A moment bootstrap for the extended Hubbard model on the triangular bilayer at n = 1

Spin-½ electrons move on an infinite two-dimensional lattice with sites A and B in each cell. Each cell's bonds, with the far end's cell offset in brackets, are of two types:
  α: A–A(1,0), B–B(1,0), A–A(0,1), B–B(0,1), A–A(1,1), B–B(1,1), with t = 1, V = 3
  β (between the layers): A–B, with t = 0.7, V = 2.1
Each site has seven bonds.

  H = Σ_bonds [−t T_ij + V q_i q_j] + Σ_sites (U/2) q_i²,

with T_ij = Σ_σ (c†_iσ c_jσ + h.c.) and q_i = n_i − 1. Here U = 10. There is n = 1 electron per site, and e is the ground-state energy per site. Which families of operators raise the lower bound on e most?

Bounds on e are rounded outwards (lower ones down, upper ones up). Gaps and percentages come from the rounded bounds.

For any operators O_a, the matrix ⟨O_a† O_b⟩ is positive semidefinite. The expectation values (moments) of a ground state averaged over the symmetries of H obey this. So the least energy of all symmetric moments that do, and that have the given density, is a lower bound, which a sum of squares certifies. Sites are named by position, so B10 is site B of cell (1,0). The equation of motion
  [c↑(A11), H] = −[c↑(A00) + c↑(A01) + c↑(A10) + c↑(A12) + c↑(A21) + c↑(A22)] + 10(n↓(A11) − ½) c↑(A11) − 0.7 c↑(B11) + 3 [q(A00) + q(A01) + q(A10) + q(A12) + q(A21) + q(A22)] c↑(A11) + 2.1 q(B11) c↑(A11)
suggests which O to try.

Positive density matrices on single bonds, kept throughout, give e ≥ −9.6851. At that optimum the amplitudes g = ⟨c†_i↑ c_j↑⟩ around a site have Σg² = 7 × 0.4678² ≈ 1.532, above Pauli's limit ⟨n↑⟩(1 − ⟨n↑⟩) = 0.500 × 0.500 ≈ 0.250. Operators are taken from windows: those of radius 0 to 2, counted in bonds, around the site A00 hold 1, 8 and 26 sites. Taking as O every c_i and c†_i in the largest window gives −7.1217. That optimum has Σg² = 6 × 0.168² + 0.143² ≈ 0.190. The site is empty, spin up, spin down or doubly occupied with probabilities 0.4854, 0.0146, 0.0146 and 0.4854, for which Cauchy–Schwarz allows 0.0146(√0.4854 + √0.4854)² ≈ 0.028, so no state has these moments. Adding b_iσ = (2n_i,−σ − 1)c_iσ gives −5.9262. With windows of radius 0, 1 and 2 this bound is −9.6851, −6.1119 and −5.9262.

Upper bounds come from trial states. Uncorrelated sites, filled at random so as to minimize just the on-site terms, have energy 0. A Hartree–Fock state in a tripled cell (local spins up to 0.45, hardly any net spin, densities that differ by up to 1.77 on equivalent sites) gives e ≤ −0.8571. Separate strips holding 5/7 of the bonds, in matrix-product states of bond dimension 50, give e ≤ −0.4910. A gap is the distance from a lower bound to −0.8571, relative to the energy 0.8571 gained over the uncorrelated sites.

Each round now tries every remaining family and keeps the best. One-site operators fill the window of radius 2, and the others that of radius 1, which has 13 bonds. Here a pair i, j is a bond; a triple i, j, k is any three connected sites; l is two bonds from i; S is the spin. Adjoints and all spin components are included. The 4-site ρ is the density matrix of the sites A00 B00 A01 A11. A ground state also has ⟨[H, O]⟩ = 0, which is tried for number-conserving O of low degree whose equation needs no new moments. Trials above a size limit were skipped. Each entry is the rise of the rounded lower bound, in percent of the distance 5.0691 from −5.9262 to the upper bound, and 0 stands for anything under 0.05.
family | new moments at first | round 1 | round 2 | round 3 | round 4 | round 5
{n_i, n_i², S_i, c†_i c_j} | 126 | 78.6 | 3.6 | kept | kept | kept
{c_i c_i, c_i c_j} | 46 | 12.1 | 0 | 1.7 | 0 | 0
q_i c_j | 90 | 83.0 | kept | kept | kept | kept
S_i c_j | 102 | 1.4 | 1.8 | 1.8 | kept | kept
c†_i c_j c_j | 90 | 0.7 | 0.4 | 0.4 | 0.3 | not tried
{c†_i b_j, b†_i b_j} | 161 | 2.3 | 0 | 1.6 | 0.2 | not tried
c†_i c_j c_k | 969 | 0 | 3.0 | 1.4 | 0.8 | kept
c_i c_j c_k | 245 | 42.2 | 0 | 0.3 | 0 | 0.1
S_i S_l | 27 | 0 | 0 | 0 | 0 | 0
4-site ρ | 463 | 70.2 | 0.7 | 0.3 | 0 | not tried
⟨[H, O]⟩ = 0 | 0 | no equations | no equations | 0.5 | 0.2 | 0.3
Once q_i c_j is in, the gain from c†_i c_j c_k grows from 0% to 3.0%. Once {n_i, n_i², S_i, c†_i c_j} is in, the gain from {c_i c_i, c_i c_j} grows from 0% to 1.7%. Most of what {n_i, n_i², S_i, c†_i c_j} offered in round 1 is also supplied by q_i c_j. Most of what 4-site ρ offered in round 1 is also supplied by q_i c_j.

In the ladder each row adds to those above it. The last columns are some uncertified means at one optimum. Sums and limits use their unrounded values.
added | moments | largest matrix | seconds for this solve alone | lower bound | gap | q_i² | T_ij on α | q_i q_j on α | T_ij on β | q_i q_j on β | Σg² | its Cauchy–Schwarz limit
bonds only | 18 | 4 | <0.1 | −9.6851 | 1030% | 0.676 | 1.871 | −0.676 | 1.871 | −0.676 | 1.532 | 0.219
c_i | 30 | 26 | <0.1 | −7.1217 | 731% | 0.971 | 0.673 | −0.971 | 0.572 | −0.971 | 0.190 | 0.028
b_i | 54 | 52 | <0.1 | −5.9262 | 591% | 0.879 | 0.451 | −0.879 | 0.386 | −0.879 | 0.086 | 0.107
q_i c_j | 144 | 78 | 0.2 | −1.7174 | 100% | 0.585 | 0.555 | −0.257 | 0.470 | −0.473 | 0.129 | 0.243
{n_i, n_i², S_i, c†_i c_j} | 258 | 79 | 0.4 | −1.5343 | 79% | 0.612 | 0.500 | −0.265 | 0.519 | −0.502 | 0.110 | 0.238
S_i c_j | 371 | 104 | 0.8 | −1.4430 | 68% | 0.608 | 0.490 | −0.260 | 0.468 | −0.486 | 0.104 | 0.238
c†_i c_j c_k | 1378 | 266 | 38 | −1.4015 | 64% | 0.577 | 0.496 | −0.239 | 0.526 | −0.444 | 0.109 | 0.244
⟨[H, O]⟩ = 0 | 1378 | 266 | 33 | −1.3857 | 62% | 0.576 | 0.507 | −0.234 | 0.534 | −0.432 | 0.114 | 0.244
all the others at once | 2242 | 292 | 50 | −1.3538 | 58% | 0.552 | 0.516 | −0.218 | 0.534 | −0.397 | 0.118 | 0.247
A spin with seven neighbours has Σ_j S_i·S_j ≥ −2.25. In the row 'b_i', a site holds a spin with probability 0.122, which allows −0.275, yet the sum is −0.297. The later rows respect this to 0.01.

From the bound −1.3857 after round 5, leaving out q_i c_j costs 0.2477; c_i costs 0.1484; {n_i, n_i², S_i, c†_i c_j} costs 0.0808; b_i costs 0.0710; S_i c_j costs 0.0658; c†_i c_j c_k costs 0.0457; ⟨[H, O]⟩ = 0 costs 0.0158.

The gap 0.4967 of the best bound splits among the terms of H by the difference of their uncertified means:
term | coefficient per site | mean in the bound | in the best trial state | part of the gap
q_i² | 5 | 0.55190 | 0.62467 | 0.364
T_ij on α bonds | −3 | 0.51576 | 0.28082 | 0.705
q_i q_j on α bonds | 9 | −0.21806 | −0.27684 | −0.529
T_ij on β bonds | −0.35 | 0.53391 | 0.24929 | 0.100
q_i q_j on β bonds | 1.05 | −0.39668 | −0.53256 | −0.143

Result: −1.3538 ≤ e ≤ −0.8571, a gap of 58%.